From DQG towards DQG+T1+T2, one inequality at a time: the nitrosomethyl anion (H₂CNO⁻) with C–N at 1.9 Å, (8e, 7o)

The model geometry is planar Cs, with these bond lengths in Å: C–N 1.31; N–O 1.28; C–H1 1.09; C–H2 1.10. Angles: O–N–C 119°, H1–C–N 119°, H2–C–N 122°. Dihedral: H1–C–N–O 180°. From there C–N is set to 1.9 Å, the pieces moving rigidly. H is the Coulomb Hamiltonian of 8 electrons in the 7 natural orbitals of a ¹A′ CASSCF/def2-SVP solution, with 8 inner orbitals (8 a′) kept full. This finite model is defined by its integrals in double precision, and its lower bounds say nothing about the continuum.

Orbitals (Cs labels; main atomic weights):
1 (a″): π(N–O); O 2p 68%, N 2p 32%
2 (a′): σ(C–H2); H2 1s 46%, C 2p 33%
3 (a′): σ(C–N); N 2p 45%, C 2p 36%
4 (a″): π(C–N); C 2p 65%, N 2p 22%
5 (a″): π*(C–N, N–O); N 2p 45%, C 2p 34%
6 (a′): σ*(C–N); N 2p 43%, C 2p 30%
7 (a′): σ*(C–H2); H2 1s 50%, C 2p 31%

The determinant Φ with occupations |2222000⟩ lies at −167.9153 hartree. E is H's lowest singlet eigenvalue, in millihartree (mEh) from there, and −E will be called the correlation energy. Starting from the DQG lower bound, how much does each short violated inequality of type T1 or T2 buy?

Energy bounds are rounded outwards (lower ones down, upper ones up). The gaps and percentages that follow come from the printed numbers.

⟨H⟩ is linear in the one- and two-electron density matrices (the moments), so its minimum under conditions that every state obeys is a lower bound, here certified in interval arithmetic. The minimizing moments are called the optimum. With annihilators a, occupations n = a†a and their total N, ⟨B†B⟩ ≥ 0 for any linear combination B of monomials aa (D), a†a† (Q) or a†a (G). For aaa (T1) or a†aa (T2), the three-electron terms cancel in ⟨B†B + BB†⟩ ≥ 0. The moments are spin-invariant, and obey the sum rules ⟨X(N − 8)⟩ = ⟨XS_z⟩ = 0 for X = 1 or a†a.

Full CI (254 ¹A′ functions) gives a state Ψ with the leading weights |2222000⟩ 0.824, |2220200⟩ 0.075, |2211110⟩ 0.039, |2202020⟩ 0.025, |0222200⟩ 0.0086, |2200220⟩ 0.0068 and occupations 1.979, 1.979, 1.886, 1.781, 0.238, 0.117, 0.021. Ψ proves E ≤ −155.41 and is numerically exact, so a lower bound's gap to that is its own slack. DQG gives E ≥ −168.41, a gap of 8.4% of the correlation energy, and DQG+T1+T2 gives E ≥ −157.63 (1.4%, in 2.7 s). Each step below finds a few monomials that expose a violation in the last optimum, imposes the condition on all their combinations (a small block of its matrix), and minimizes again. Progress is given as a share of the way from DQG to DQG+T1+T2. Moments are uncertified, and those of the DQG optimum include the occupations 1.975, 1.975, 1.870, 1.769, 0.245, 0.141, 0.025.

Step 1. The optimum violates T2 on orbitals 3 [σ(C–N)], 5 [π*(C–N, N–O)] and 6 [σ*(C–N)]. Take B₁ = a†₃↓a₆↑a₃↑ and B₂ = a†₅↓a₆↑a₅↑ (braces are anticommutators).
rounded mean of | Ψ | DQG
{B₁†, B₁} = n₃↑(1−n₃↓)n₆↑ + (1−n₃↑)n₃↓(1−n₆↑) = n₃↓ − n₃↑n₃↓ + n₃↑n₆↑ − n₃↓n₆↑ | 0.009 | 0.006
{B₂†, B₂} = n₅↑(1−n₅↓)n₆↑ + (1−n₅↑)n₅↓(1−n₆↑) | 0.006 | 0.002
{B₁†, B₂} = [n₆↑ + (1−n₆↑)]a†₃↑a†₅↓a₅↑a₃↓ = a†₃↑a†₅↓a₅↑a₃↓ | 0.006 | 0.011
In the last column the cross term's size exceeds the Cauchy–Schwarz limit √(0.006×0.002) = 0.003. For B = B₁ − B₂, ⟨B†B + BB†⟩ = 0.006 + 0.002 − 2×0.011 = −0.014, against 0.003 in Ψ. Then E ≥ −168.24, up by 0.17, and 1.6% of the way.

Step 2. The optimum violates T2 on orbitals 3 [σ(C–N)], 4 [π(C–N)], 5 [π*(C–N, N–O)] and 6 [σ*(C–N)]. Take B₁ = a†₃↓a₄↑a₃↑ and B₂ = a†₅↓a₆↑a₃↑.
rounded mean of | Ψ | after step 1
{B₁†, B₁} = n₃↑(1−n₃↓)n₄↑ + (1−n₃↑)n₃↓(1−n₄↑) = n₃↓ − n₃↑n₃↓ + n₃↑n₄↑ − n₃↓n₄↑ | 0.008 | 0.009
{B₂†, B₂} = n₃↑(1−n₅↓)n₆↑ + (1−n₃↑)n₅↓(1−n₆↑) | 0.002 | −0.001
{B₁†, B₂} = [n₃↑ + (1−n₃↑)]a†₄↑a†₅↓a₆↑a₃↓ = a†₄↑a†₅↓a₆↑a₃↓ | 0.003 | 0.006
The last column's −0.001 for B₂ is already impossible, and the cross term makes it worse. For B = B₁ − 2B₂, ⟨B†B + BB†⟩ = 0.009 − 4×0.001 − 4×0.006 = −0.019, against 0.004 in Ψ. Then E ≥ −168.10, up by 0.14, and 2.9% of the way.

Step 3. The optimum violates T1 on orbitals 2 [σ(C–H2)], 4 [π(C–N)] and 7 [σ*(C–H2)]. For B = a₇↑a₄↑a₂↑, {B†, B} = n₂↑n₄↑n₇↑ + (1−n₂↑)(1−n₄↑)(1−n₇↑) = 1 − n₂↑ − n₄↑ − n₇↑ + n₂↑n₄↑ + n₂↑n₇↑ + n₄↑n₇↑ has the mean 0.001 in Ψ, but −0.004 in that optimum. Then E ≥ −167.78, up by 0.32, and 5.8% of the way.

Step 4. The optimum violates T2 on orbitals 3 [σ(C–N)], 4 [π(C–N)] and 6 [σ*(C–N)]. Take B₁ = a†₆↓a₄↑a₃↑ and B₂ = a†₄↓a₆↑a₃↑.
rounded mean of | Ψ | after step 3
{B₁†, B₁} = n₃↑n₄↑(1−n₆↓) + (1−n₃↑)(1−n₄↑)n₆↓ = n₆↓ + n₃↑n₄↑ − n₃↑n₆↓ − n₄↑n₆↓ | 0.8479 | 0.8353
{B₂†, B₂} = n₃↑(1−n₄↓)n₆↑ + (1−n₃↑)n₄↓(1−n₆↑) | 0.0022 | −0.0005
{B₁†, B₂} = −[n₃↑ + (1−n₃↑)]a†₄↑a†₄↓a₆↓a₆↑ = −a†₄↑a†₄↓a₆↓a₆↑ | 0.0332 | 0.0471
The last column's −0.0005 for B₂ is already impossible, and the cross term makes it worse. For B = B₁ − 11B₂, ⟨B†B + BB†⟩ = 0.8353 − 121×0.0005 − 22×0.0471 = −0.2614, against 0.3837 in Ψ. Then E ≥ −167.66, up by 0.12, and 7.0% of the way.

Step 5. The optimum violates T2 on orbitals 3 [σ(C–N)], 4 [π(C–N)] and 6 [σ*(C–N)]. Take B₁ = a†₆↓a₆↑a₃↑ and B₂ = a†₄↓a₄↑a₃↑.
rounded mean of | Ψ | after step 4
{B₁†, B₁} = n₃↑n₆↑(1−n₆↓) + (1−n₃↑)(1−n₆↑)n₆↓ = n₆↓ + n₃↑n₆↑ − n₃↑n₆↓ − n₆↑n₆↓ | 0.010 | 0.005
{B₂†, B₂} = n₃↑n₄↑(1−n₄↓) + (1−n₃↑)(1−n₄↑)n₄↓ | 0.006 | 0.004
{B₁†, B₂} = [n₃↑ + (1−n₃↑)]a†₄↓a†₆↑a₆↓a₄↑ = a†₄↓a†₆↑a₆↓a₄↑ | 0.006 | 0.009
In the last column the cross term's size exceeds the Cauchy–Schwarz limit √(0.005×0.004) = 0.004. For B = B₁ − B₂, ⟨B†B + BB†⟩ = 0.005 + 0.004 − 2×0.009 = −0.009, against 0.004 in Ψ. Then E ≥ −167.57, up by 0.09, and 7.8% of the way.

Step 6. The optimum violates T2 on orbitals 3 [σ(C–N)], 4 [π(C–N)], 5 [π*(C–N, N–O)] and 6 [σ*(C–N)]. Take B₁ = a†₄↓a₅↑a₃↑, B₂ = a†₄↓a₆↑a₄↑ and B₃ = a†₅↓a₆↑a₅↑.
rounded mean of | Ψ | after step 5
{B₁†, B₁} = n₃↑(1−n₄↓)n₅↑ + (1−n₃↑)n₄↓(1−n₅↑) = n₄↓ − n₃↑n₄↓ + n₃↑n₅↑ − n₄↓n₅↑ | 0.1055 | 0.1136
{B₂†, B₂} = n₄↑(1−n₄↓)n₆↑ + (1−n₄↑)n₄↓(1−n₆↑) | 0.0273 | 0.0289
{B₃†, B₃} = n₅↑(1−n₅↓)n₆↑ + (1−n₅↑)n₅↓(1−n₆↑) | 0.0064 | 0.0070
{B₁†, B₂} = [(1−n₄↓) + n₄↓]a†₃↑a†₅↑a₆↑a₄↑ = a†₃↑a†₅↑a₆↑a₄↑ | −0.0496 | −0.0591
{B₁†, B₃} = −[n₅↑ + (1−n₅↑)]a†₃↑a†₅↓a₆↑a₄↓ = −a†₃↑a†₅↓a₆↑a₄↓ | 0.0206 | 0.0310
{B₂†, B₃} = [n₆↑ + (1−n₆↑)]a†₄↑a†₅↓a₅↑a₄↓ = a†₄↑a†₅↓a₅↑a₄↓ | −0.0111 | −0.0109
For B = 2B₁ + 3B₂ − 3B₃, the last column gives ⟨B†B + BB†⟩ = 4×0.1136 + 9×0.0289 + 9×0.0070 − 12×0.0591 − 12×0.0310 + 18×0.0109 = −0.1075, against 0.0827 in Ψ. Then E ≥ −167.44, up by 0.13, and 9.0% of the way.

Step 7. The optimum violates T2 on orbitals 2 [σ(C–H2)], 4 [π(C–N)], 5 [π*(C–N, N–O)] and 7 [σ*(C–H2)]. Take B₁ = a†₂↓a₇↑a₄↑ and B₂ = a†₂↓a₅↑a₂↑.
rounded mean of | Ψ | after step 6
{B₁†, B₁} = (1−n₂↓)n₄↑n₇↑ + n₂↓(1−n₄↑)(1−n₇↑) = n₂↓ − n₂↓n₄↑ − n₂↓n₇↑ + n₄↑n₇↑ | 0.1138 | 0.1166
{B₂†, B₂} = n₂↑(1−n₂↓)n₅↑ + (1−n₂↑)n₂↓(1−n₅↑) | 0.0024 | 0.0007
{B₁†, B₂} = [(1−n₂↓) + n₂↓]a†₄↑a†₇↑a₅↑a₂↑ = a†₄↑a†₇↑a₅↑a₂↑ | −0.0115 | −0.0153
In the last column the cross term's size exceeds the Cauchy–Schwarz limit √(0.1166×0.0007) = 0.0090. For B = B₁ + 6B₂, ⟨B†B + BB†⟩ = 0.1166 + 36×0.0007 − 12×0.0153 = −0.0418, against 0.0622 in Ψ. Then E ≥ −167.38, up by 0.06, and 9.6% of the way.

Step 8. The optimum violates T2 on orbitals 2 [σ(C–H2)], 4 [π(C–N)], 5 [π*(C–N, N–O)] and 7 [σ*(C–H2)]. Take B₁ = a†₄↓a₇↑a₂↑ and B₂ = a†₅↓a₇↑a₂↑.
rounded mean of | Ψ | after step 7
{B₁†, B₁} = n₂↑(1−n₄↓)n₇↑ + (1−n₂↑)n₄↓(1−n₇↑) = n₄↓ − n₂↑n₄↓ + n₂↑n₇↑ − n₄↓n₇↑ | 0.0008 | 0.0006
{B₂†, B₂} = n₂↑(1−n₅↓)n₇↑ + (1−n₂↑)n₅↓(1−n₇↑) | 0.0006 | −0.0002
{B₁†, B₂} = −[n₂↑n₇↑ − (1−n₂↑)(1−n₇↑)]a†₅↓a₄↓ = (1 − n₂↑ − n₇↑)a†₅↓a₄↓ | 0.0001 | 0.0017
The last column's −0.0002 for B₂ is already impossible, and the cross term makes it worse. For B = B₁ − B₂, ⟨B†B + BB†⟩ = 0.0006 − 0.0002 − 2×0.0017 = −0.0030, against 0.0012 in Ψ. Then E ≥ −167.28, up by 0.10, and 10% of the way.

Some later steps, taken in the same way:
step | type | the block's lowest eigenvalue | E ≥ | of the way | gap over −E
10 | T2 | −0.0013 | −167.08 | 12% | 7.5%
15 | T1 | −0.0012 | −166.78 | 15% | 7.3%
20 | T1 | −0.00077 | −166.59 | 17% | 7.2%
30 | T2 | −0.0020 | −166.27 | 20% | 7.0%
40 | T2 | −0.00063 | −166.09 | 22% | 6.9%

At step 10, withdrawing the block of step 1, 2, 3, 4, 5, 6, 7 or 8 would cost 0.10, 0.35, 0.06, 0.23, 0.07, 0.20, 0.07 or 0.11 mEh. After step 40, the whole matrices still have an eigenvalue of −0.0075 in T1 and −0.013 in T2.